The best order of 6 unequal inverse-square repellers in a linear harmonic trap

6 classical particles move on the x axis: 3 of kind A (charge q = 4, trap energy 2x²), 2 of kind B (charge q = 6, trap energy 3x²) and 1 of kind C (charge q = 9, trap energy 4.5x²). A pair at distance r adds qq′/r². Find the order in the ground state, and enclose its energy E₀.

Bounds, including the cost of other orders, are rounded outwards (lower ones down, upper ones up), and the closest rival's energy down and its slack up. Percentages come from the printed bounds.

Clusters first. Write each trap energy as kx²/2. The k total 33, so Lagrange's identity bounds the trap energy below by Σ_pairs kk′r²/66, and each pair can be minimized alone.
pair | number | energy | best r | minimum
AA | 3 | (8/33)r² + 16/r² | 2.85 | 3.9389
AB | 6 | (4/11)r² + 24/r² | 2.85 | 5.9084
AC | 3 | (6/11)r² + 36/r² | 2.85 | 8.8626
BB | 1 | (6/11)r² + 36/r² | 2.85 | 8.8626
BC | 2 | (9/11)r² + 54/r² | 2.85 | 13.2939
So E₀ ≥ 109.30. The sum of a triple's three such pair energies has the minimum (certified as below) AAA 14.473 (×1), ABA 18.787 (×6), ACA 25.028 (×3), ABB 24.935 (×3), ACB 32.854 (×6), BCB 42.272 (×1). Each pair lies in 4 triples, and dividing the total by 4 gives E₀ ≥ 129.12. The 15 clusters of 4, divided by 6, give 147.89. The 6 clusters of 5, divided by 4, give 164.00.

In a fixed order each pair energy is convex in x′ − x, so it lies above its tangent at trial positions, a constant force 2qq′/r³. The particles then decouple. With G the net force on one from the others, minimizing kx²/2 − Gx gives E ≥ E_trial − Σ (kx − G)²/(2k) for that whole order. Take AABCBA at −3.885, −2.501, −1.134, 0.484, 2.169, 3.744. For each later particle, a row gives the distance, the pair energy and the force on that particle.
A₁ | 1.384, 8.3531, 12.071 | 2.751, 3.17125, 2.306 | 4.369, 1.88599, 0.863 | 6.054, 0.65483, 0.216 | 7.629, 0.27491, 0.072
A₂ | 1.367, 12.84323, 18.79 | 2.985, 4.0403, 2.707 | 4.67, 1.10047, 0.471 | 6.245, 0.41026, 0.131
B₃ | 1.618, 20.62703, 25.497 | 3.303, 3.29978, 1.998 | 4.878, 1.00862, 0.414
C₄ | 1.685, 19.01927, 22.575 | 3.26, 3.38741, 2.078
B₅ | 1.575, 9.67498, 12.286
particle | G | kx | slack
A₁ | −15.528 | −15.54 | 1.8×10⁻⁵
A₂ | −10.028 | −10.004 | 7.2×10⁻⁵
B₃ | −6.813 | −6.804 | 6.8×10⁻⁶
C₄ | 4.414 | 4.356 | 0.00019
B₅ | 12.974 | 13.014 | 0.00013
A₆ | 14.981 | 14.976 | 3.1×10⁻⁶
The rows' pair energies sum to 14.34008 + 18.39426 + 24.93543 + 22.40668 + 9.67498, and the trap adds 89.75723. The minimum for AABCBA is therefore in [179.5082, 179.5087].

trial for AABCBA | lower | upper | gap/E₀
equal spacing 1.5 from −3.95, matched to the equilibrium | 155 | 182 | 15%
equilibrium rounded to 0.1 | 177.6 | 179.7 | 1.2%
equilibrium rounded to 0.01 | 179.441 | 179.512 | 0.040%
equilibrium rounded to 0.001 | 179.50822 | 179.50865 | 0.00024%
Measured from the final upper bound, the cluster bounds leave 39%, 28%, 18% and 8.6%.

The closest rival, AACBBA, taken at −3.83, −2.43, −0.88, 0.73, 2.23, 3.79, has the unbalanced forces 0.0594, −0.0814, −0.117, 0.5178, −0.4098, 0.071, so it can't go below its energy less its slack, 179.659 − 0.039 = 179.62. Certifying all 30 orders (up to reflection) at their equilibria, in interval arithmetic, took 0.04 s. The table has the lowest 14 and the highest two.
rank | order | spacings | E, at least
1 | AABCBA | 1.38, 1.37, 1.62, 1.68, 1.58 | 179.50862
2 | AACBBA | 1.40, 1.55, 1.61, 1.49, 1.56 | 179.657
3 | ABACBA | 1.55, 1.33, 1.45, 1.68, 1.57 | 180.62
4 | AABBCA | 1.38, 1.36, 1.43, 1.63, 1.78 | 181.48
5 | AABCAB | 1.38, 1.36, 1.61, 1.51, 1.46 | 181.97
6 | AACBAB | 1.40, 1.55, 1.60, 1.33, 1.45 | 182.33
7 | AAACBB | 1.37, 1.21, 1.46, 1.64, 1.64 | 182.56
8 | ABBACA | 1.55, 1.47, 1.27, 1.46, 1.77 | 182.82
9 | ABABCA | 1.55, 1.32, 1.27, 1.63, 1.78 | 182.82
10 | ABACAB | 1.55, 1.33, 1.44, 1.50, 1.46 | 183.10
11 | AACABB | 1.39, 1.54, 1.44, 1.30, 1.62 | 183.15
12 | ABCAAB | 1.57, 1.67, 1.44, 1.17, 1.43 | 183.48
13 | AAABCB | 1.36, 1.20, 1.28, 1.61, 1.84 | 184.16
14 | AABACB | 1.37, 1.35, 1.27, 1.44, 1.84 | 184.31
29 | BAAABC | 1.42, 1.14, 1.11, 1.25, 1.70 | 193.30
30 | BBAAAC | 1.60, 1.27, 1.10, 1.12, 1.51 | 193.84
The first equilibrium's energy is at most 179.50863. So 179.50862 ≤ E₀ ≤ 179.50863, and the ground state is AABCBA. Any inequivalent order costs at least 0.14 more, about 0.078% of E₀.